Cutting a C₁₂H₁₂ non-Kekulé diradical with one hexagon into fragments: lower bounds in the Hubbard model

The molecule is C₁₂H₁₂, with the SMILES [CH2]C(=C)c1ccc([CH2])c(C=C)c1. Its 12 carbons, numbered in that order, have one π orbital each, and the 12 bonds are 1–2–3, 4–5–6–7–8, 9–10–11, 2–4, 4–12, 7–9 and 9–12. The Hamiltonian is H = −t Σ hᵢⱼ + U Σ nᵢ↑nᵢ↓, where hᵢⱼ = Σσ (c†ᵢσ cⱼσ + h.c.) hops along a bond. Here t = 1 and U = 4, so energies are in units of t.

We bound E₀, the lowest energy of this finite lattice model with 12 π electrons, using interacting pieces of at most six atoms.

Bounds are rounded outwards (lower ones down, upper ones up), unless marked “about”. Gaps and percentages come from the printed numbers.

From above, the best determinant found, with Sᶻ = 1, gives −5.535 and a Lanczos vector of spin 1 over 853,776 determinants gives E₀ ≤ −6.689, with a hopping energy of −11.3. For a lower bound, put xᵢ = nᵢ − 1 and qᵢ = xᵢ²/2. Since Σxᵢ = 0, the on-site terms equal 4Σqᵢ. If H is cut into pieces, E₀ is at least the sum of their lowest eigenvalues, each taken over all electron numbers N and spins S (Anderson's bound).

Start with the hexagons with linking pieces. A linking piece is a bond that those rings miss, with its neighbours if that makes at most six. Each term is shared equally among those of the four pieces that contain it.

piece | how many | N, S | energy ≥
−(h₁₂ + h₂₃ + h₂₄) − (1/2)(h₄₅ + h₄,₁₂) + 4(q₁ + q₂ + q₃) + 2(q₄ + q₅) + (4/3)q₁₂ | 1 | 6, 0 | −2.3158
−(1/2)(h₄₅ + h₄,₁₂ + h₆₇ + h₉,₁₂) − h₅₆ − (1/3)h₇₉ + 2(q₄ + q₅ + q₆) + (4/3)(q₇ + q₉ + q₁₂) | 1 | 6, 0 | −2.5692
−(1/2)h₆₇ − h₇₈ − (1/3)h₇₉ + 2q₆ + (4/3)(q₇ + q₉) + 4q₈ | 1 | 4, 1 | −1.2792
−(1/3)h₇₉ − (h₉,₁₀ + h₁₀,₁₁) − (1/2)h₉,₁₂ + (4/3)(q₇ + q₉ + q₁₂) + 4(q₁₀ + q₁₁) | 1 | 5, 1/2 | −1.9008

So E₀ ≥ −2.3158 − 2.5692 − 1.2792 − 1.9008 = −8.0650. The pieces' ground states disagree: ⟨h₇₉⟩ is 0.46 in {6, 7, 8, 9} but 1.14 in {4, 5, 6, 7, 9, 12} (the symmetry-averaged trial state has 0.82), and ⟨q₉⟩ is 0.020 in {6, 7, 8, 9} but 0.153 in {7, 9, 10, 11, 12} (the trial state has 0.123). Moving a little of a term to the piece where it contributes the higher energy raises the sum.

The next table tunes the shares, then adds a free-electron piece that spans the whole graph (its minimum is −Σ|one-electron levels|), and then lets overlapping pieces trade terms Sᵢ·Sⱼ, xᵢxⱼ and longer hops that cancel in the sum. A piece that lies inside a larger one is dropped.

pieces | how many | atoms in each | equal | tuned | free piece | trades | gap/hopping energy | seconds
bonds | 12 | 2 | −14.997 | −14.833 | −11.543 | −11.543 | 43% | 2.2
stars (an atom and its neighbours) | 8 | 3–4 | −8.776 | −7.622 | −7.622 | −7.602 | 8.1% | 3.0
connected triples | 16 | 3 | −10.086 | −9.063 | −8.984 | −8.907 | 20% | 5.8
hexagons with linking pieces | 4 | 4–6 | −8.065 | −7.280 | −7.280 | −7.198 | 4.5% | 13
connected sets of four | 23 | 4 | −10.000 | −7.568 | −7.568 | −7.402 | 6.3% | 18
bonds with all their neighbours | 8 | 4–6 | −8.761 | −7.324 | −7.324 | −7.178 | 4.3% | 22

For the bonds with all their neighbours, the three steps remove 69%, 0% and 7% of the equal shares' gap. Without the free piece, the tuned bonds do worse than simply dropping U, which gives about −14.41.

Here is a whole certificate on the hexagons with linking pieces, with the shares from the column “trades” rounded. One piece is left with no terms. A piece's slack is its mean in the trial state less its bound.

piece | copies | N, S | energy ≥ | slack
−(h₁₂ + h₂₃ + h₂₄) − 0.35h₄₅ − 0.45h₄,₁₂ + 4(q₁ + q₂ + q₃) + 2.9q₄ + 0.25q₅ + 0.3q₁₂ − 0.25(x₄x₁₂ + x₅x₁₂) − 0.05S₄·S₅ − 0.1S₄·S₁₂ + 0.25S₅·S₁₂ | 1 | 6, 1 | −2.053 | 0.105
−0.65h₄₅ − 0.55h₄,₁₂ − h₅₆ − 0.45h₆₇ − 0.05h₇₉ − 0.4h₉,₁₂ + 1.1q₄ + 3.75q₅ + 3.8q₆ + 0.15q₇ − 0.05q₉ + 2.95q₁₂ + 0.25(x₄x₁₂ + x₅x₁₂ + x₇x₁₂) + 0.1(x₆x₇ + x₆x₉) − 0.2x₇x₉ + 0.05S₄·S₅ + 0.1S₄·S₁₂ − 0.25(S₅·S₁₂ + S₆·S₉) − 0.2S₆·S₇ − 0.3S₇·S₉ − 0.45S₇·S₁₂ | 1 | 6, 0 | −2.056 | 0.196
−0.55h₆₇ − h₇₈ − 0.5h₇₉ + 0.2q₆ + 3.6q₇ + 4q₈ + 0.1q₉ − 0.1(x₆x₇ + x₆x₉) + 0.05x₇x₉ + 0.2S₆·S₇ + 0.25S₆·S₉ + 0.15S₇·S₉ | 1 | 4, 0 | −1.294 | 0.104
−0.45h₇₉ − (h₉,₁₀ + h₁₀,₁₁) − 0.6h₉,₁₂ + 0.25q₇ + 3.95q₉ + 4(q₁₀ + q₁₁) + 0.75q₁₂ + 0.15x₇x₉ − 0.25x₇x₁₂ + 0.15S₇·S₉ + 0.45S₇·S₁₂ | 1 | 5, 1/2 | −1.814 | 0.122

So E₀ ≥ −2.053 − 2.056 − 1.294 − 1.814 = −7.217. The slacks add up to 0.527, which is this certificate's gap up to rounding, and 37% of that lies in the piece on {4, 5, 6, 7, 9, 12}. The best entry in the table of all the cuts gives −7.178 ≤ E₀ ≤ −6.689.